A Landau-level droplet of ten spin-polarized fermions at L = 50 with Coulomb repulsion: bounds from smaller clusters

Ten spin-polarized fermions in the plane are restricted to one Landau level, with orbitals of angular momentum 0, 1, 2, … and total angular momentum L = 50, which leaves 7 states. A pair of relative angular momentum m (odd) has the energy V_m = (2m − 1)!!/(2m)!!, which is 1/r in the lowest level, scaled. Bound the least interaction energy E.

Bounds are rounded outwards (lower ones down, upper ones up), the certificate's constant down, and the first term of each S(x) up. Gaps come from the printed numbers.

The energy is Σ V_m n_m, where n_m ≥ 0 is the mean number of pairs with that m, so conditions on the n_m bound it from below. The m of the 45 pairs sum to 10/2 times the part of L that isn't in the centre of mass, so Σ m n_m ≤ 10·50/2 = 250, a mean m ≤ 50/9. The optimum, on the convex hull of V_m, is n₅ = 32.5 and n₇ = 12.5, with V₅ = 63/256 and V₇ = 429/2048, so E ≥ 32.5·(63/256) + 12.5·(429/2048) → 10.61.

The guiding-centre structure factor at wave number √x is a mean square. Averaged over directions, that says S(x) = 5 exp(x/2) + Σ n_m L_m(x) ≥ 0, with Laguerre's L_m. With the first term rounded up, that optimum has S(0.6) ≈ 6.75 + 32.5·(−0.534) + 12.5·(−0.504) ≈ −16.9. Imposing it at 19 points up to x = 5 gives 13.06, at n₁ ≈ 8.18, n₃ ≈ 17.05, n₇ ≈ 9.78, n₁₁ ≈ 3.83 and n₁₃ ≈ 6.16 (rounded afterwards). The rounded certificate is V_m ≥ 0.4766 − 0.0263 m + 0.103 L_m(0.6) + 0.11 L_m(0.7) + 0.025 L_m(2) for m = 1, 3, …, 49, so E ≥ 45·0.4766 − 0.0263·250 − 0.103·6.75 − 0.11·7.1 − 0.025·13.6 ≥ 13.05. The unrounded certificate, which isn't printed, proves the stronger 13.06.

Clusters give another bound. Let e_k(M) be the least energy of k particles with angular momentum M. Any k of the ten have the same energy per pair as the whole, and a mean internal M ≤ 50(k − 1)/9, so the lower convex hull of e_k over all M ≤ 50 bounds that energy. Only M near the mean are listed, but the hull also takes in the others, bounded by diagonalization or by the hull for k − 1.
k = 3, mean M ≤ 100/9: for M = 7 to 16, e₃ ≥ 1.0056, 0.9651, 0.8085, 0.8085, 0.7785, 0.6986, 0.6986, 0.6823, 0.6234, 0.6234. The hull rests on M = 9 and 12, so E ≥ (45/3)·[(8/27)·0.8085 + (19/27)·0.6986] ≥ 10.96.
k = 4, mean M ≤ 50/3: for M = 12 to 21, e₄ ≥ 1.9015, 1.8523, 1.6933, 1.6933, 1.6519, 1.6131, 1.4733, 1.4733, 1.4423, 1.4038. The hull rests on M = 14 and 18, so E ≥ (45/6)·[(1/3)·1.6933 + (2/3)·1.4733] ≥ 11.59.
k = 5, mean M ≤ 200/9: for M = 18 to 27, e₅ ≥ 3.0363, 3.0052, 2.8624, 2.8624, 2.7417, 2.7221, 2.6774, 2.5357, 2.5227, 2.4924. The hull rests on M = 20 and 25, so E ≥ (45/10)·[(5/9)·2.8624 + (4/9)·2.5357] ≥ 12.22.
k = 6, mean M ≤ 250/9: for M = 23 to 32, e₆ ≥ 4.6893, 4.576, 4.4249, 4.4093, 4.2807, 4.2807, 4.1642, 4.0251, 4.02, 3.9824. The hull rests on M = 25 and 30, so E ≥ (45/15)·[(4/9)·4.4249 + (5/9)·4.0251] ≥ 12.60.
k = 7, mean M ≤ 100/3: for M = 29 to 38, e₇ ≥ 6.5473, 6.4362, 6.283, 6.1825, 6.0436, 6.0415, 5.9215, 5.8204, 5.8029, 5.6758. The hull rests on M = 33 and 39, so E ≥ (45/21)·[(17/18)·6.0436 + (1/18)·5.5467] ≥ 12.89.
k = 8, mean M ≤ 350/9: for M = 34 to 43, e₈ ≥ 8.7432, 8.6112, 8.4826, 8.4826, 8.3476, 8.2343, 8.0909, 8, 7.8722, 7.8674. The hull rests on M = 36 and 42, so E ≥ (45/28)·[(14/27)·8.4826 + (13/27)·7.8722] ≥ 13.16.

From above, the best single configuration, in the orbitals 0, 1, 2, 3, 4, 6, 7, 8, 9, 10, has n₁, n₃, …, n₁₅ ≈ 12.12, 9.12, 7.08, 5.38, 3.92, 2.74, 1.92, 1.46 and, from all its unrounded n_m, E ≤ 13.65. Diagonalization gives 11.68, 9.13, 7.35, 5.62, 3.95, 2.57, 1.74, 1.50 and E ≤ 13.53.
bound | largest matrix | E ≥ | gap/13.53 | time
pairs | 1 | 10.61 | 22% | –
pairs and S(x) | 1 | 13.06 | 3.5% | 30 ms
k = 3 | 21 | 10.96 | 19% | 10 ms
k = 4 | 84 | 11.59 | 14% | 30 ms
k = 5 | 333 | 12.22 | 9.7% | 0.1 s
k = 6 | 1206 | 12.60 | 6.9% | 2 s
k = 7 | 1579 | 12.89 | 4.7% | 2 s
k = 8 | 638 | 13.16 | 2.7% | 0.3 s

For L = 47 to 52, the best of these methods, rerun at each L (reaching k = 8, 8, 8, 8, 6 and 6, with clusters capped at 1,600 states), put E in [13.54, 13.95], [13.41, 13.82], [13.28, 13.67], [13.16, 13.53], [12.93, 13.40], [12.81, 13.27].